Entropy of the five-colouring problem on the fluorite net

The infinite fluorite net has sites A, B and C in each cell (x,y,z). The bonds are A–B, A–B(−1,0,0), A–B(0,−1,0), A–B(0,0,−1), B–C, B–C(−1,0,0), B–C(0,−1,0), B–C(0,0,−1) and their translates, where a bare letter means cell 0. Each site has one of the colours a, b, c, d, e, and δᵢⱼ is 1 for equal colours and 0 otherwise. The Boltzmann weight has a factor (1 − δᵢⱼ) for each bond. Z sums these weights on a box of N sites with free boundaries. Bound p = lim (ln Z)/N, the entropy per site.

Bounds are rounded outwards (lower ones down, upper ones up), and the gaps between them come from the printed numbers.

Give the states a, b, c, d, e independent probabilities (1/3, 0, 1/3, 1/3, 0) on A and C; (0, 1/2, 0, 0, 1/2) on B, which breaks no exclusion. No state has an entropy above p, so p ≥ 0.9634.

Order the sites by z, then y, then x, then letter, and write the weight as a product of one factor W per site, which depends on that site and on a few earlier ones, its shield. Summing over the last site turns its W into a number R(shield), and so on backwards, so each site multiplies Z by between min R and max R. Moving a positive factor from some sites in one W to their translates in another leaves p unchanged, and can make R more even. Each site is numbered 0, and its shield 1, 2, … is the first k of its list, but always includes those before the semicolon, with which it interacts.
A: B(−1,0,0), B(0,−1,0), B(0,0,−1); C(−1,0,0), C(0,−1,0), C(0,0,−1), B(1,−1,0), B(0,1,−1), B(1,0,−1)
B: A, C(−1,0,0), C(0,−1,0), C(0,0,−1); B(1,−1,0), B(0,1,−1), B(1,0,−1), C(1,−1,0), C(0,1,−1)
C: B; C(1,−1,0), C(0,1,−1), C(1,0,−1), B(1,1,−1), B(2,−1,0), B(0,2,−1), B(1,−1,0), B(0,1,−1)
Shield states are listed up to permuting the colours. States that break an exclusion within the shield cannot occur, and are left out.

With nothing moved, only the sites that interact with site 0 matter.
A: W = (1 − δ₀₁)(1 − δ₀₂)(1 − δ₀₃), so R(aaa) = 4, R(aab) = R(aba) = R(abb) = 3, R(abc) = 2.
B: W = (1 − δ₀₁)(1 − δ₀₂)(1 − δ₀₃)(1 − δ₀₄), so R(aaaa) = 4, R(aabc) = R(abac) = R(abbc) = R(abca) = R(abcb) = R(abcc) = 2, R(abcd) = 1, and otherwise R = 3.
C: W = (1 − δ₀₁), and R = 4 always.
Hence 2 × 1 × 4 ≤ e^(3p) ≤ 4 × 4 × 4, and 0.693 ≤ p ≤ 1.387.

At k = 2, move factors from 2,3 of B to 0,2 of C.
A: W = (1 − δ₀₁)(1 − δ₀₂)(1 − δ₀₃), so R(aaa) = 4, R(aab) = R(aba) = R(abb) = 3, R(abc) = 2.
B: W = (1 − δ₀₁)(1 − δ₀₂)(1 − δ₀₃)(1 − δ₀₄) · (3/4)^δ₂₃, so R(aaab) = R(abba) = R(abbb) = 3×3/4 = 9/4, R(aabc) = R(abac) = R(abca) = R(abcb) = R(abcc) = 2, R(abbc) = 2×3/4 = 3/2, R(abcd) = 1, and otherwise R = 3.
C: W = (1 − δ₀₁) · (4/3)^δ₀₂, so R(aa) = 4, R(ab) = 4/3 + 3 = 13/3.
Hence 2 × 1 × 4 ≤ e^(3p) ≤ 4 × 3 × 13/3, and 0.693 ≤ p ≤ 1.318.

Next, arbitrary moved factors are optimized for each side separately, the lower one by a local search, which tries breaking the symmetry only up to k = 7. The upper bound is then the Markov entropy decomposition, which replaces the entropy per site by that of a site given its shield. Gaps are relative to Δ ≈ 1.06, the midpoint of the best bounds.
k | shield states | p ≥ | p ≤ | gap/Δ | time
1 | 21 | 0.963 | 1.387 | 40% | 0.3 s
2 | 22 | 0.964 | 1.318 | 33% | 0.3 s
3 | 25 | 0.964 | 1.318 | 33% | 0.3 s
4 | 40 | 0.972 | 1.259 | 27% | 0.4 s
5 | 91 | 0.983 | 1.201 | 21% | 0.5 s
6 | 285 | 0.994 | 1.165 | 16% | 2 s
7 | 998 | 0.994 | 1.137 | 13% | 7 s
8 | 3,724 | 0.994 | 1.132 | 13% | 1 s
9 | 14,376 | 0.994 | 1.124 | 12% | 9 s

Adding C(0,−1,0) for A, B(1,−1,0) for B and B(1,1,−1) for C at k = 5 divides the gap by 1.3, while adding C(0,1,−1) for C at k = 3 doesn't change it to the digits shown. The table's lower bounds first beat the product state's at k = 2. The Bethe approximation, 1.0336, is not excluded by the bounds. At k = 6, the upper bound is 1.387 with nothing moved, no better with one-site factors, 1.218 with pairs, 1.171 with triples and 1.165 with four-site factors, as with all factors.